The Neumann gap of a polyomino of 23 squares

· · · · · A · · ·
· · B · · C · D ·
· · E F G H I J K
· L M N O P · · ·
Q R S T U · · · ·
· V · · W · · · ·

With ∂ψ/∂n = 0 on the boundary of these 23 unit squares, the continuum −∇² has λ₁ = 0. Bound λ₂. Where is its eigenfunction steepest?

Bounds are rounded outwards (lower ones down, upper ones up). Widths come from the printed bounds.

Let m be the mean of ψ on a square. Over adjacent pairs, Σ(m − m′)² ≤ ∫|∇ψ|², and the variance within the squares is at most ∫|∇ψ|²/π². Adding the variances between and within them gives 1/λ₂ ≤ 1/a + 1/π², where a is the gap of the squares' graph Laplacian.

Dropping EM, FN, HP, RS, ST and TU leaves a tree. Join every pair of squares by its path. By Cauchy–Schwarz, 23/a is at most the largest total length of the paths through one link.

link | smaller side | sizes | each side's summed distances to it | total length
GO | ABCDEFGHIJK | 11, 12 | 25, 29 | 11×12 + 12×25 + 11×29 = 751
NO | LMNQRSTV | 8, 15 | 17, 40 | 8×15 + 15×17 + 8×40 = 695
GH | ACDHIJK | 7, 16 | 12, 47 | 7×16 + 16×12 + 7×47 = 633
MN | LMQRSV | 6, 17 | 10, 56 | 6×17 + 17×10 + 6×56 = 608
LM | LQRV | 4, 19 | 5, 74 | 4×19 + 19×5 + 4×74 = 467
HI | DIJK | 4, 19 | 5, 66 | 4×19 + 19×5 + 4×66 = 435
LR | QRV | 3, 20 | 2, 93 | 3×20 + 20×2 + 3×93 = 379
IJ | DJK | 3, 20 | 2, 85 | 3×20 + 20×2 + 3×85 = 355
FG | BEF | 3, 20 | 3, 60 | 3×20 + 20×3 + 3×60 = 300
EF | BE | 2, 21 | 1, 80 | 2×21 + 21×1 + 2×80 = 223
CH | AC | 2, 21 | 1, 72 | 2×21 + 21×1 + 2×72 = 207
OU | UW | 2, 21 | 1, 62 | 2×21 + 21×1 + 2×62 = 187
QR | Q | 1, 22 | 0, 114 | 22 + 114 = 136
RV | V | 1, 22 | 0, 114 | 22 + 114 = 136
DJ | D | 1, 22 | 0, 106 | 22 + 106 = 128
JK | K | 1, 22 | 0, 106 | 22 + 106 = 128
BE | B | 1, 22 | 0, 101 | 22 + 101 = 123
AC | A | 1, 22 | 0, 93 | 22 + 93 = 115
UW | W | 1, 22 | 0, 83 | 22 + 83 = 105
MS | S | 1, 22 | 0, 82 | 22 + 82 = 104
NT | T | 1, 22 | 0, 71 | 22 + 71 = 93
OP | P | 1, 22 | 0, 64 | 22 + 64 = 86

So a ≥ 23/751 and λ₂ ≥ 0.0305. The full Laplacian has the diagonal (1, 1, 2, 1, 3, 3, 3, 4, 2, 3, 1, 2, 4, 4, 4, 2, 1, 4, 3, 3, 3, 1, 1). With 0.0984 taken off it, the pivots are 0.902, 0.902, 0.792, 0.902, 1.79, 2.34, 2.47, 2.24, 1.45, 1.10, −0.0035, 1.90, 2.86, 3.74, 6.73, 10.5, 0.902, 2.14, 1.73, 1.66, 1.94, 0.069, 0.0010. Only K's is negative, so a > 0.0984 and λ₂ ≥ 0.0974. From above, try a bilinear ψ with these corner values:

  ·   ·   ·   ·   ·  10  10   ·   ·   ·
  ·   ·  −8  −8   ·  10   9  22  22   ·
  ·   ·  −8  −7  −2   5  10  19  22  24
  · −11  −9  −7  −3   2   8  18  23  24
−14 −12 −11  −8  −4   0   3   ·   ·   ·
−14 −13 −12  −8  −5  −4   ·   ·   ·   ·
  · −13 −13   ·  −5  −5   ·   ·   ·   ·

Summed from A to W, ∫|∇ψ|² = (4 + 4 + 84 + 36 + 16 + 124 + 244 + 220 + 556 + 100 + 16 + 28 + 52 + 102 + 136 + 204 + 16 + 12 + 76 + 76 + 84 + 4 + 4)/6 = 1099/3, ∫ψ² = (3424 + 2164 + 2634 + 16272 + 2170 + 874 + 130 + 1516 + 7084 + 15178 + 19468 + 4174 + 2782 + 1140 + 124 + 480 + 6328 + 5190 + 3460 + 1444 + 420 + 5854 + 814)/36 = 25781/9 and ∫ψ = −3/2. Without its mean, ψ gives λ₂ ≤ 0.128. On triangles of diameter h, Crouzeix–Raviart elements with Liu's correction, and conforming linear ones, give these lower and upper bounds:

h | edges | lower | upper | width/upper | time
1 | 156 | 0.103 | 0.128 | 20% | 10 ms
1/2 | 588 | 0.1102 | 0.1197 | 7.9% | 20 ms
1/4 | 2280 | 0.1129 | 0.1167 | 3.3% | 50 ms
1/8 | 8976 | 0.1140 | 0.1155 | 1.3% | 0.4 s (also bounding λ₃ to λ₆)

As the last mesh also gives λ₃ ≥ 0.296, the level is simple. An accurate trial state spends these percentages of its kinetic energy in each square, uncertified (rounding makes the sum 99%):

 ·  ·  ·  ·  · <1  ·  ·  ·
 ·  · <1  ·  ·  2  ·  1  ·
 ·  ·  1  5 11 15 22  7  1
 ·  1  3  4  8  8  ·  ·  ·
<1  1  3  3  3  ·  ·  ·  ·
 · <1  ·  · <1  ·  ·  ·  ·

G, H and I take 48% of it, on 13% of the area.